Concavity between exact solutions for a sextic potential in three dimensions

(a) A particle in three dimensions has H = −∇² + V with V = r⁶/4 + r⁴/2 − 15r²/4 (ħ²/2m = 1). E₀ is its lowest energy. Enclose E₀ using nearby potentials whose lowest states are known in closed form.
(b) A particle in three dimensions has H = −∇² + V with V = r⁶/4 + r⁴/2 − 19r²/4 (ħ²/2m = 1). E₀ is its lowest energy with angular momentum ℓ = 1. The rest is as in (a).
(c) A particle in three dimensions has H = −∇² + V with V = r⁶/4 + r⁴/2 − 23r²/4 (ħ²/2m = 1). E₀ is its lowest energy with angular momentum ℓ = 2. The rest is as in (a).

Bounds, including those on roots, are rounded outwards (lower ones down, upper ones up). Gaps and percentages come from the rounded numbers as printed.

(a) The ground state has no node, so work among radial states. Here ∇²ψ = ψ″ + 2ψ′/r, with weight r².

Let λ be the coefficient of r² in V, here −15/4. The lowest level E(λ) is a minimum of linear functions, so it is concave. With φ = e^(−r⁴/8 − r²/4),
  Hφ = [(λ + 9/4)r² + 3/2]φ
  H(r²φ) = [(λ + 17/4)r⁴ + 7r²/2 − 6]φ
  H(r⁴φ) = [(λ + 25/4)r⁶ + 11r⁴/2 − 20r²]φ
At λ = −2N − 9/4, H keeps polynomials of degree N in r², times φ. The N + 1 eigenfunctions so found have at most N nodes, so they are the lowest.

N = 0, λ = −9/4: E = 3/2.

N = 1, λ = −17/4: the matrix [[3/2, −6], [−2, 7/2]] has the characteristic polynomial E² − 5E − 27/4, with lowest root 5/2 − √13, between −1.1056 and −1.1055.

N = 2, λ = −25/4: the matrix [[3/2, −6, 0], [−4, 7/2, −20], [0, −2, 11/2]] has the characteristic polynomial (2E + 9)(4E² − 60E + 145)/8, with lowest root −9/2.

The chord from N = 0 to 1 lies under the curve, so E₀ ≥ (1/4)(1.5) + (3/4)(−1.1056) ≥ −0.4542. The chord from N = 2 to 1, continued, lies over it: E₀ ≤ (5/4)(−1.1055) − (1/4)(−4.5) ≤ −0.2568.

A rough trial state does no better. Take ψ = (1 + 2r²)φ with φ = e^(−r²), so that ψ′/φ = 2r − 4r³. Averaging over the normalized φ², ⟨rⁿ⁺²⟩/⟨rⁿ⟩ = (n + 3)/4, so ⟨r²⟩ = 3/4, ⟨r⁴⟩ = 15/16, ⟨r⁶⟩ = 105/64, ⟨r⁸⟩ = 945/256 and ⟨r¹⁰⟩ = 10395/1024. Then
  norm = ⟨4r⁴ + 4r² + 1⟩ = 15/4 + 3 + 1 = 31/4
  kinetic = ⟨16r⁶ − 16r⁴ + 4r²⟩ = 105/4 − 15 + 3 = 57/4
  potential = ⟨r¹⁰ + 3r⁸ − 51r⁶/4 − 29r⁴/2 − 15r²/4⟩ = 10395/1024 + 2835/256 − 5355/256 − 435/32 − 45/16 = −16485/1024
and E₀ ≤ (57/4 − 16485/1024)/(31/4) = −1893/7936 < −0.2385.

So −0.4542 ≤ E₀ ≤ −0.2568, a gap of 5.9% of the zero-point energy (3.32). Numerically (uncertified) E₀ ≈ −0.38698. On the same scale the lower bound misses it by 2.0%, and the upper bounds −0.2568 and −0.2385 by 3.9% and 4.5%.

(b) Writing ψ = rYf(r), with Y a spherical harmonic, makes f a radial function in 5 dimensions, with ∇²f = f″ + 4f′/r and weight r⁴.

Let λ be the coefficient of r² in V, here −19/4. With φ = e^(−r⁴/8 − r²/4),
  Hφ = [(λ + 13/4)r² + 5/2]φ
  H(r²φ) = [(λ + 21/4)r⁴ + 9r²/2 − 10]φ
  H(r⁴φ) = [(λ + 29/4)r⁶ + 13r⁴/2 − 28r²]φ
At λ = −2N − 13/4, H keeps polynomials of degree N in r², times φ.

N = 0, λ = −13/4: E = 5/2.

N = 1, λ = −21/4: the matrix [[5/2, −10], [−2, 9/2]] has the characteristic polynomial E² − 7E − 35/4, with lowest root 7/2 − √21, between −1.0826 and −1.0825.

N = 2, λ = −29/4: the matrix [[5/2, −10, 0], [−4, 9/2, −28], [0, −2, 13/2]] has the characteristic polynomial E³ − 27E²/2 − 157E/4 + 2615/8, with lowest root between −5.336 and −5.3359.

The chord from N = 0 to 1 lies under the curve, so E₀ ≥ (1/4)(2.5) + (3/4)(−1.0826) ≥ −0.187. The chord from N = 2 to 1, continued, lies over it: E₀ ≤ (5/4)(−1.0825) − (1/4)(−5.336) ≤ −0.0191.

A rough trial state does no better. Take f = (1 + 5r²)φ with φ = e^(−5r²/4), so that f′/φ = 15r/2 − 25r³/2. Averaging over the normalized φ², ⟨rⁿ⁺²⟩/⟨rⁿ⟩ = (n + 5)/5, so ⟨r²⟩ = 1, ⟨r⁴⟩ = 7/5, ⟨r⁶⟩ = 63/25, ⟨r⁸⟩ = 693/125 and ⟨r¹⁰⟩ = 9009/625. Then
  norm = ⟨25r⁴ + 10r² + 1⟩ = 35 + 10 + 1 = 46
  kinetic = ⟨625r⁶/4 − 375r⁴/2 + 225r²/4⟩ = 1575/4 − 525/2 + 225/4 = 375/2
  potential = ⟨25r¹⁰/4 + 15r⁸ − 227r⁶/2 − 47r⁴ − 19r²/4⟩ = 9009/100 + 2079/25 − 14301/50 − 329/5 − 19/4 = −4583/25
and E₀ ≤ (375/2 − 4583/25)/46 = 209/2300 < 0.0909.

So −0.1870 ≤ E₀ ≤ −0.0191, a gap of 3.1% of the height above the bottom of the well (5.38). Numerically (uncertified) E₀ ≈ −0.12712. On the same scale the lower bound misses it by 1.1%, and the upper bounds −0.0191 and 0.0909 by 2.0% and 4.1%.

(c) Writing ψ = r²Yf(r), with Y a spherical harmonic, makes f a radial function in 7 dimensions, with ∇²f = f″ + 6f′/r and weight r⁶.

Let λ be the coefficient of r² in V, here −23/4. With φ = e^(−r⁴/8 − r²/4),
  Hφ = [(λ + 17/4)r² + 7/2]φ
  H(r²φ) = [(λ + 25/4)r⁴ + 11r²/2 − 14]φ
  H(r⁴φ) = [(λ + 33/4)r⁶ + 15r⁴/2 − 36r²]φ
At λ = −2N − 17/4, H keeps polynomials of degree N in r², times φ.

N = 0, λ = −17/4: E = 7/2.

N = 1, λ = −25/4: the matrix [[7/2, −14], [−2, 11/2]] has the characteristic polynomial E² − 9E − 35/4, with lowest root 9/2 − √29, between −0.8852 and −0.8851.

N = 2, λ = −33/4: the matrix [[7/2, −14, 0], [−4, 11/2, −36], [0, −2, 15/2]] has the characteristic polynomial E³ − 33E²/2 − 165E/4 + 4221/8, with lowest root between −5.866 and −5.8659.

The chord from N = 0 to 1 lies under the curve, so E₀ ≥ (1/4)(3.5) + (3/4)(−0.8852) ≥ 0.2111. The chord from N = 2 to 1, continued, lies over it: E₀ ≤ (5/4)(−0.8851) − (1/4)(−5.866) ≤ 0.3602.

A rough trial state does no better. Take f = φ = r³ e^(−3r²/2), so that f′/φ = 3/r − 3r. Averaging over the normalized φ², ⟨rⁿ⁺²⟩/⟨rⁿ⟩ = (n + 13)/6, so ⟨1/r²⟩ = 6/11, ⟨r²⟩ = 13/6, ⟨r⁴⟩ = 65/12 and ⟨r⁶⟩ = 1105/72. Then
  kinetic = ⟨9r² − 18 + 9/r²⟩ = 39/2 − 18 + 54/11 = 141/22
  potential = ⟨r⁶/4 + r⁴/2 − 23r²/4⟩ = 1105/288 + 65/24 − 299/24 = −1703/288
and E₀ ≤ 141/22 − 1703/288 = 1571/3168 < 0.4959.

So 0.2111 ≤ E₀ ≤ 0.3602, a gap of 1.9% of the height above the bottom of the well (7.83). Numerically (uncertified) E₀ ≈ 0.26521. On the same scale the lower bound misses it by 0.69%, and the upper bounds 0.3602 and 0.4959 by 1.2% and 2.9%.